Zero-point isotope shift between ³¹P¹H⁻ and ³¹P³H⁻

The ²Π state of ³¹P¹H⁻, not rotating and with electron spin ignored, is modelled in cm⁻¹ on the whole line by

H = −49.91 d²/dx² + V, V = 25010y² + 100y³ + 1400y⁴ − 500y⁵, y = 1 − e⁻ˣ < 1.

Here x = 1.7(r − 1.44) for a bond length r in Å, and the reduced mass 0.9761 u gives the kinetic coefficient K = 49.91. V was fitted to CCSD(T)/def2-TZVPPD energies from 1.16 to 2.02 Å (rms error 10 cm⁻¹ about its unrounded minimum) and made to keep a single well outside that range; the rounded numbers define H.

For ³¹P³H⁻ (reduced mass 2.748 u) V is the same and K = 17.73. With E(K) the lowest eigenvalue, bound Δ = E(49.91) − E(17.73), and the rms spread of r in ³¹P¹H⁻. All claims are about this model, not about experiment.

Bounds, including derived ones and any figure marked "at least", are rounded outwards (lower ones down, upper ones up). Percentages of Δ come from the printed bounds, and ⟨V⟩ is the printed upper bound less the kinetic energy.

Sturm's theorem gives V ≥ 25070(y + 4×10⁻⁵)² − 0.68, a Morse curve, so at each K used below

E(K) ≥ 1.00004√(25070K) − K/4 − 0.68.

This is 1105.47 for ³¹P¹H⁻ and 661.61 for ³¹P³H⁻. The state exp(−px − be⁻ˣ) has kinetic energy Kp/2. For ³¹P¹H⁻, p = 22 and b = 22.5 give 549.0100 and ⟨V⟩ ≈ 557.8973, so E ≤ 1106.9073, with energy variance 23.33. For ³¹P³H⁻, p = 37.1 and b = 37.6 give 328.8915 and ⟨V⟩ ≈ 333.3394, so E ≤ 662.2309, with energy variance 3.180. From V ≥ 25000y², the next levels are at least 3238 and 1957. Temple's inequality subtracts 23.33/2131.1 and 3.180/1294.8, leaving the lower bounds 1106.8962 and 662.2284.

Subtracting gives 443.2 ≤ Δ ≤ 445.3 with the Morse bound. But H is linear in K, so E(K) is concave, and the slope Δ/32.18 lies between those of chords reaching a distance h further out on either side, to fictitious masses. Errors in E are then multiplied by 32.18/h, while curvature costs more as h grows. With h = 3, the Morse formula gives E(52.91) ≥ 1137.85 and E(14.73) ≥ 603.34, so

(1137.85 − 1106.9073)/3 ≤ Δ/32.18 ≤ (662.2309 − 603.34)/3, or 331 ≤ Δ ≤ 632.

The table repeats this with three grades of bound on E, each also calculated at the fictitious masses. The last multiplies the trial state by a sextic in y (4 ms per mass), which gives [1106.904365, 1106.904370] and [662.230102, 662.230103] for the two real ones.

Δ from | Morse | Temple | Temple, 7 functions
subtraction | [443.2, 445.3] | [444.665, 444.679] | [444.674262, 444.674268]
h = 9 | [332, 706] | [338, 704] | [338, 704]
h = 3 | [331, 632] | [348, 626] | [348, 626]
h = 0.7 | [285, 632] | [351, 604] | [352, 604]
h = 0.2 | [121, 699] | [351, 600] | [353, 600]
h = 0.04 | [−803, 1095] | [344, 600] | [353, 598]

With the Morse bound, subtraction (0.47% of Δ) beats the best chords (68%, at h = 3). With Temple's, subtraction (0.0031% of Δ) beats the best chords (56%, at h = 0.2). With 7 functions, subtraction (1.3×10⁻⁶% of Δ) beats the best chords (55%, at h = 0.04). The table's best ends give 444.674262 ≤ Δ ≤ 444.674268 cm⁻¹. The harmonic rule √25010·(√49.91 − √17.73) = 451.35 is too high by at least 6.6; less the Morse term 32.18/4 it is 443.31, too low by at least 1.3.

The slope dE/dK is ⟨−d²/dx²⟩. Chords to K = 49.91 ± 0.05, with 11 functions, put it between 10.9823 and 10.988, so Heisenberg's inequality gives Var x ≥ 1/(4·10.988). In the other direction, the sum rule Σₙ(Eₙ − E₀)|x₀ₙ|² = 49.91 gives Var x ≤ 49.91/(E₁ − E₀). From V ≥ 25300y² − 17, E₂ ≥ 5289, and Lehmann's method with 10 functions proves E₁ − E₀ ≥ 2143.06. Dividing by the scale 1.7 Å⁻¹, the rms spread of r in ³¹P¹H⁻ lies in [8.87, 8.98] pm. A grid solution has 8.93 pm, with 2.3% of the sum rule beyond n = 1 (both uncertified). The harmonic value 8.7913 pm is too low by at least 0.078 pm.

Gaps and ratios use the printed bounds unless stated. Intermediate decimals and uncertified values are each rounded from full precision, but the Morse term is subtracted from the harmonic rule as printed.